Ground-state phase diagram of the lattice gas on the square lattice

The infinite square lattice consists of the integer points (x, y), with metric R² = x² + y². Each site has an occupation n = 0 or 1, and H = Σ V nᵢnⱼ + Σ W nᵢnⱼnₖ − Σ μ nᵢ, counting each pair once, with couplings labelled by symmetry class. W₁ acts on every image of the right triangle (0,0), (1,0), (0,1) (4 per site). W₂ acts on every image of the straight row (0,0), (1,0), (2,0) (2 per site).

class | R² | example | pairs per site
1 | 1 | (0,0) to (1,0) | 2

Bound the ground-state energy per site, E₀, for all real V₁, W₁, W₂ and μ.

With spatial averages θ = ⟨n⟩, P = ⟨nᵢnⱼ⟩ and T = ⟨nᵢnⱼnₖ⟩, the energy per site is E = −μθ + 2V₁P₁ + 4W₁T₁ + 2W₂T₂. An inequality that holds in every state of a small cluster can be averaged over all the cluster's symmetry images. That makes it a linear constraint on these moments in any configuration, periodic or not. Below, a, b, c, … are the values on a cluster's sites, in order, and brackets give the classes of their pairs.

On the pair a (0,0), b (1,0) [in class 1], L₁ = ⟨(1−a)(1−b)⟩ = 1 − 2θ + P₁ ≥ 0.
On the straight row a (0,0), b (1,0), c (2,0) [ab, bc in class 1; abc in T₂], ⟨ab(1−c) + bc(1−a)⟩ = 2P₁ − 2T₂, so L₂ = P₁ − T₂ ≥ 0.
On the sites of L₂, L₃ = ⟨b(1−a)(1−c)⟩ = θ − 2P₁ + T₂ ≥ 0.
On (0,0), (1,0), (0,1) [ab, ac in class 1; abc in T₁], L₄ = ⟨a(1−b)(1−c)⟩ = θ − 2P₁ + T₁ ≥ 0.
On a (−1,0), b (0,0), c (1,0), d (0,1) [bd in class 1; abc in T₂; abd, bcd in T₁], L₅ = ⟨abc(1−d) + bd(1−a)(1−c)⟩ = P₁ − 2T₁ + T₂ ≥ 0.
On the square a (0,0), b (1,0), c (0,1), d (1,1), add these lines, whose means follow the arrows:
  −(a + b + c + d) → −4θ
  abc + abd + acd + bcd → 4T₁
Over 2⁴ states the least sum is −2, so L₆ = 1 − 2θ + 2T₁ ≥ 0.
On the centred square a (0,−1), b (−1,0), c (0,0), d (1,0), e (0,1), add:
  c → θ
  −(ac + bc + cd + ce) → −4P₁
  abc + acd + bce + cde → 4T₁
  ace + bcd → 2T₂
Over 2⁵ states the least sum is 0, so L₇ = θ − 4P₁ + 4T₁ + 2T₂ ≥ 0.
On the sites of L₇, add:
  3c → 3θ
  −2(ac + bc + cd + ce) → −8P₁
  abc + acd + bce + cde → 4T₁
  ace + bcd → 2T₂
Over 2⁵ states the least sum is 0, so L₈ = 3θ − 8P₁ + 4T₁ + 2T₂ ≥ 0.

These, with the obvious T₁ ≥ 0 and T₂ ≥ 0, enclose a polytope with 9 vertices. As E is linear, its least value at a vertex bounds E₀ from below.

vertex | k with Lₖ = 0 | θ | P₁ | T₁ | T₂ | E
I | 1, 2, 3, 4, 5 | 1 | 1 | 1 | 1 | 2V₁ + 4W₁ + 2W₂ − μ
II | 2, 3, 4, 5, 7, 8 | 0 | 0 | 0 | 0 | 0
III | 2, 4, 6, 7, 8 | 1/2 | 1/4 | 0 | 1/4 | (V₁ + W₂ − μ)/2
IV | 1, 2, 5, 6 | 1/2 | 0 | 0 | 0 | −μ/2
V | 1, 3, 5, 6, 7, 8 | 2/3 | 1/3 | 1/6 | 0 | (2V₁ + 2W₁ − 2μ)/3
VI | 1, 2, 4, 6 | 3/4 | 1/2 | 1/4 | 1/2 | (4V₁ + 4W₁ + 4W₂ − 3μ)/4
VII | 1, 4, 6, 8 | 3/4 | 1/2 | 1/4 | 3/8 | (4V₁ + 4W₁ + 3W₂ − 3μ)/4
VIII | 6, 7 | 1/2 | 1/8 | 0 | 0 | (V₁ − 2μ)/4
IX | 1, 3, 4, 8 | 4/5 | 3/5 | 2/5 | 2/5 | (6V₁ + 8W₁ + 4W₂ − 4μ)/5

Periodic structures realize these:
I: the full lattice.
II: the empty lattice.
III: particles only where y ≡ 0 mod 2 (2-site cell).
IV: particles only where x + y ≡ 0 mod 2 (2-site √2×√2 cell).
V: vacancies only where x − y ≡ 0 mod 3 (3-site cell).
VI: vacancies only at (0,0), with periods (2,0), (0,2) (4-site 2×2 cell).
VII: vacancies only where 2x + y ≡ 0 mod 4 (4-site cell).
VIII: particles only where 2x + y ≡ 0, 1 mod 4 (4-site cell).
IX: vacancies only where 2x − y ≡ 0 mod 5 (5-site √5×√5 cell).

As all 9 are realized, the bound is always exact. A realized vertex is a ground state wherever no adjacent vertex (in brackets) is lower, for example:
VII: μ ≥ 2V₁ + 4W₁ + W₂ (III), μ ≥ 4V₁ + 4W₁ + 9W₂ (V), W₂ ≥ 0 (VI), 4V₁ + 12W₁ + W₂ ≥ μ (IX).
VIII: 2μ ≥ V₁ (II), V₁ + 2W₂ ≥ 0 (III), V₁ ≤ 0 (IV), 5V₁ + 8W₁ ≥ 2μ (V).
IX: 4V₁ + 12W₁ + 6W₂ ≥ μ (I), 2μ ≥ 3V₁ + 4W₁ + 2W₂ (II), μ ≥ 4V₁ + 7W₁ + 6W₂ (V), μ ≥ 4V₁ + 12W₁ + W₂ (VII).

The last table starts from the box in which each moment has its own range, and admits the Lₖ by cluster size. It counts the region's vertices and those that a structure realizes. The searches whose results were kept took 0.05 s, with candidate clusters and inequalities already listed.

inequalities | vertices | realized | relative volume
none | 16 | 2 | 367
up to 2 sites | 16 | 3 | 275
up to 3 sites | 8 | 3 | 8.50
up to 4 sites | 8 | 6 | 1.12
up to 5 sites | 9 | 9 | 1.00